Is the CCSD density matrix that of any state? Singlet PdC at 2.1 Å, (14e, 10o)

The bond is stretched from 1.72 to 2.1 Å. H is the Coulomb Hamiltonian of 14 electrons in the 10 natural orbitals of a ¹A₁ CASSCF/def2-TZVP (core potential on Pd) solution, with 5 inner orbitals (3 a₁, 1 b₁, 1 b₂) kept full. This finite model is defined by its integrals in double precision, and its lower bounds say nothing about the continuum.

Orbitals (C2v labels; main atomic weights):
1 (a₁), 2 (a₂): Pd 4dδ
3 (a₁): σ on Pd; Pd 4d 85%, Pd 5s 9%
4 (a₁): C 2sσ
5 (a₁): σ; C 2p 72%, Pd 5s 16%
6 (b₁), 7 (b₂): π; Pd 4d 84%, C 2p 16%
8 (b₁), 9 (b₂): π*; C 2p 81%, Pd 4d 16%
10 (a₁): σ*; Pd 5s 50%, C 2p 25%, non-valence 17%

The determinant Φ with occupations |2222222000⟩ lies at −164.6325 hartree. E is H's lowest singlet eigenvalue, in millihartree (mEh) from there, and −E will be called the correlation energy. Which positivity conditions do the CCSD moments break, and does that take the CCSD energy below E?

Energy bounds are rounded outwards (lower ones down, upper ones up), and the Hartree–Fock, MP2, CCSD and CCSD(T) energies towards E. The bounds' gaps, and the percentages that follow, come from the printed numbers.

⟨H⟩ is linear in the one- and two-electron density matrices (the moments), so its minimum under conditions that every state obeys is a lower bound, here certified in interval arithmetic. The minimizing moments are called the optimum. With annihilators a, occupations n = a†a and their total N, ⟨B†B⟩ ≥ 0 for any linear combination B of monomials aa (D), a†a† (Q) or a†a (G). For aaa (T1) or a†aa (T2), the three-electron terms cancel in ⟨B†B + BB†⟩ ≥ 0. The moments are spin-invariant, and obey the sum rules ⟨X(N − 14)⟩ = ⟨XS_z⟩ = 0 for X = 1 or a†a.

Full CI (1,308 ¹A₁ functions) gives a state Ψ with the leading weights |2222222000⟩ 0.794, |2222211110⟩ 0.046, |2222202200⟩ 0.023, |2222220020⟩ 0.023, |2222112101⟩ 0.016, |2222121011⟩ 0.016. Another singlet lies only about 39 mEh higher, so an optimum may resemble a mixture of states more than Ψ. Ψ proves E ≤ −175.58 and is numerically exact, so a lower bound's gap to that is its own slack. MP2, CCSD (iterated from the CISD amplitudes) and CCSD(T) are floating-point values for the same H, on the restricted Hartree–Fock solution that Φ relaxes to. Its HOMO–LUMO gap is 0.38 hartree. In mEh from Φ, it lies at −27.88, MP2 at −121.71, CCSD at −146.50 and CCSD(T) at −176.92.

The CCSD moments are symmetrized matrix elements between its left (Λ) and right states. They obey the sum rules and give its energy, but since the two states differ, squares need not be positive. Like the optima, they are uncertified. In this selection, n with no arrow counts both spins, and S is an orbital's spin.
rounded mean of | Ψ | CCSD | DQG+T1+T2 | DQG
n₁, n₂ | 1.998 | 2.000 | 1.997 | 1.995
n₃ | 1.986 | 1.993 | 1.978 | 1.945
n₄ | 1.966 | 1.969 | 1.964 | 1.945
n₅ | 1.910 | 1.925 | 1.895 | 1.860
n₆, n₇ | 1.848 | 1.943 | 1.838 | 1.827
n₈, n₉ | 0.172 | 0.074 | 0.187 | 0.234
n₁₀ | 0.104 | 0.080 | 0.118 | 0.140
a†₈↑a†₈↓a₆↓a₆↑ | −0.138 | −0.100 | −0.142 | −0.167
a†₁₀↑a†₁₀↓a₅↓a₅↑ | −0.136 | −0.106 | −0.141 | −0.164
a†₈↑a†₈↓a₄↓a₄↑ | −0.079 | −0.082 | −0.079 | −0.096
S₆·S₈ | −0.057 | −0.025 | −0.058 | −0.041
S₅·S₁₀ | −0.023 | −0.029 | −0.024 | −0.029

An eigenvalue is the least value of a condition's mean square over B with coefficients of norm 1. For the CCSD moments:
condition | eigenvalue | its operator B
D | −0.0016 | 0.71 a₉↓a₈↑ + 0.71 a₉↑a₈↓ + …
Q | −0.0024 | 0.62 a†₅↑a†₇↑ − 0.61 a†₇↑a†₁₀↑ + 0.45 a†₅↑a†₉↑ − 0.17 a†₃↑a†₇↑ + …
G | −0.011 | 0.42 a†₆↑a₈↑ + 0.42 a†₆↓a₈↓ + 0.42 a†₇↑a₉↑ + 0.42 a†₇↓a₉↓ + 0.30 a†₅↑a₁₀↑ + …
T1 | −0.0039 | 0.64 a₁₀↓a₁₀↑a₇↑ − 0.44 a₁₀↓a₉↑a₅↑ − 0.33 a₁₀↓a₉↑a₃↑ + 0.33 a₁₀↑a₉↑a₅↓ + 0.32 a₁₀↑a₉↑a₃↓ + …
T2 | −0.014 | 0.35 a†₆↑a₈↑a₅↑ + 0.35 a†₇↑a₉↑a₅↑ + 0.30 a†₆↓a₈↓a₅↑ + 0.30 a†₇↓a₉↓a₅↑ − 0.20 n₁₀↑a₅↑ + …

CCSD violates D, for example on orbitals 6, 7 [π] and 8, 9 [π*]. Take B₁ = a₇↑a₆↑ and B₂ = a₉↑a₈↑.
rounded mean of | Ψ | CCSD
B₁†B₁ = n₆↑n₇↑ | 0.8650 | 0.9453
B₂†B₂ = n₈↑n₉↑ | 0.0201 | 0.0019
B₁†B₂ = a†₆↑a†₇↑a₉↑a₈↑ | −0.0814 | −0.0570
In the last column the cross term's size exceeds the Cauchy–Schwarz limit √(0.9453×0.0019) = 0.0424. For B = B₁ + 12B₂, ⟨B†B⟩ = 0.9453 + 144×0.0019 − 24×0.0570 = −0.1491, against 1.8058 in Ψ.

CCSD violates Q, for example on orbitals 6, 7 [π] and 8, 9 [π*]. Take B₁ = a†₈↑a†₉↑ and B₂ = a†₆↑a†₇↑.
rounded mean of | Ψ | CCSD
B₁†B₁ = (1−n₈↑)(1−n₉↑) = 1 − n₈↑ − n₉↑ + n₈↑n₉↑ | 0.8485 | 0.9280
B₂†B₂ = (1−n₆↑)(1−n₇↑) = 1 − n₆↑ − n₇↑ + n₆↑n₇↑ | 0.0173 | 0.0020
B₁†B₂ = a₉↑a₈↑a†₆↑a†₇↑ = a†₆↑a†₇↑a₉↑a₈↑ | −0.0814 | −0.0570
In the last column the cross term's size exceeds the Cauchy–Schwarz limit √(0.9280×0.0020) = 0.0431. For B = B₁ + 12B₂, ⟨B†B⟩ = 0.9280 + 144×0.0020 − 24×0.0570 = −0.1520, against 1.3861 in Ψ.

CCSD violates G, for example on orbitals 6, 7 [π] and 8, 9 [π*]. Take B₁ = a†₈↑a₇↓ and B₂ = a†₆↑a₉↓.
rounded mean of | Ψ | CCSD
B₁†B₁ = n₇↓(1−n₈↑) = n₇↓ − n₇↓n₈↑ | 0.8624 | 0.9391
B₂†B₂ = (1−n₆↑)n₉↓ = n₉↓ − n₆↑n₉↓ | 0.0244 | 0.0044
B₁†B₂ = a†₇↓a₈↑a†₆↑a₉↓ = −a†₆↑a†₇↓a₉↓a₈↑ | 0.1049 | 0.0736
In the last column the cross term's size exceeds the Cauchy–Schwarz limit √(0.9391×0.0044) = 0.0643. For B = B₁ − 10B₂, ⟨B†B⟩ = 0.9391 + 100×0.0044 − 20×0.0736 = −0.0929, against 1.2044 in Ψ.

CCSD violates T1, for example on orbitals 5 [σ], 6 [π], 8, 9 [π*] and 10 [σ*]. Take B₁ = a₉↑a₈↑a₅↑ and B₂ = a₁₀↑a₉↑a₆↑ (braces are anticommutators).
rounded mean of | Ψ | CCSD
{B₁†, B₁} = n₅↑n₈↑n₉↑ + (1−n₅↑)(1−n₈↑)(1−n₉↑) = 1 − n₅↑ − n₈↑ − n₉↑ + n₅↑n₈↑ + n₅↑n₉↑ + n₈↑n₉↑ | 0.0442 | 0.0278
{B₂†, B₂} = n₆↑n₉↑n₁₀↑ + (1−n₆↑)(1−n₉↑)(1−n₁₀↑) | 0.0560 | 0.0250
{B₁†, B₂} = −[n₉↑ + (1−n₉↑)]a†₅↑a†₈↑a₁₀↑a₆↑ = −a†₅↑a†₈↑a₁₀↑a₆↑ | −0.0351 | −0.0279
In the last column the cross term's size exceeds the Cauchy–Schwarz limit √(0.0278×0.0250) = 0.0264. For B = B₁ + B₂, ⟨B†B + BB†⟩ = 0.0278 + 0.0250 − 2×0.0279 = −0.0030, against 0.0300 in Ψ.

CCSD violates T2, for example on orbitals 2 [Pd 4dδ], 6, 7 [π] and 8, 9 [π*]. Take B₁ = a†₂↑a₉↑a₈↑ and B₂ = a†₂↑a₇↑a₆↑.
rounded mean of | Ψ | CCSD
{B₁†, B₁} = (1−n₂↑)n₈↑n₉↑ + n₂↑(1−n₈↑)(1−n₉↑) = n₂↑ − n₂↑n₈↑ − n₂↑n₉↑ + n₈↑n₉↑ | 0.8488 | 0.9280
{B₂†, B₂} = (1−n₂↑)n₆↑n₇↑ + n₂↑(1−n₆↑)(1−n₇↑) | 0.0181 | 0.0022
{B₁†, B₂} = [(1−n₂↑) + n₂↑]a†₈↑a†₉↑a₇↑a₆↑ = a†₈↑a†₉↑a₇↑a₆↑ | −0.0814 | −0.0570
In the last column the cross term's size exceeds the Cauchy–Schwarz limit √(0.9280×0.0022) = 0.0452. For B = B₁ + 12B₂, ⟨B†B + BB†⟩ = 0.9280 + 144×0.0022 − 24×0.0570 = −0.1232, against 1.5016 in Ψ.

The lower bounds L are:
conditions | L | gap over −E | seconds
DQ | −1316.98 | 650% | 0.2
DQG | −197.88 | 13% | 0.4
DQG+T1 | −193.97 | 10% | 0.9
DQG+T1+T2 | −179.18 | 2.1% | 8.5
Each comes with an identity ⟨H⟩ − L = a sum of squares, which holds for any moments that obey the sum rules. Split by condition, the certificates found give, in mEh:
certificate | moments | D | Q | G | T1 | T2 | rounding | ⟨H⟩ − L
DQ | Ψ | 85.13 | 1056.25 | – | – | – | 0.02 | 1141.40
DQ | CCSD | 91.74 | 1078.74 | – | – | – | 0.00 | 1170.48
DQG | Ψ | 0.48 | 7.89 | 13.92 | – | – | 0.01 | 22.30
DQG | CCSD | 0.60 | 12.80 | 37.99 | – | – | −0.01 | 51.38
DQG+T1 | Ψ | 0.00 | 4.82 | 10.23 | 3.33 | – | 0.01 | 18.39
DQG+T1 | CCSD | 0.00 | 9.63 | 35.43 | 2.41 | – | 0.00 | 47.47
DQG+T1+T2 | Ψ | 0.00 | 0.31 | 0.38 | 0.06 | 2.83 | 0.02 | 3.60
DQG+T1+T2 | CCSD | 0.02 | 3.12 | 2.69 | 0.04 | 26.82 | −0.01 | 32.68

CCSD is at least 29.08 mEh above E (about 17% of −E), although no state has its moments. CCSD(T) lies within the last pair of printed bounds, which do not say on which side of E it is. MP2 is at least 53.87 mEh above E (about 31% of −E).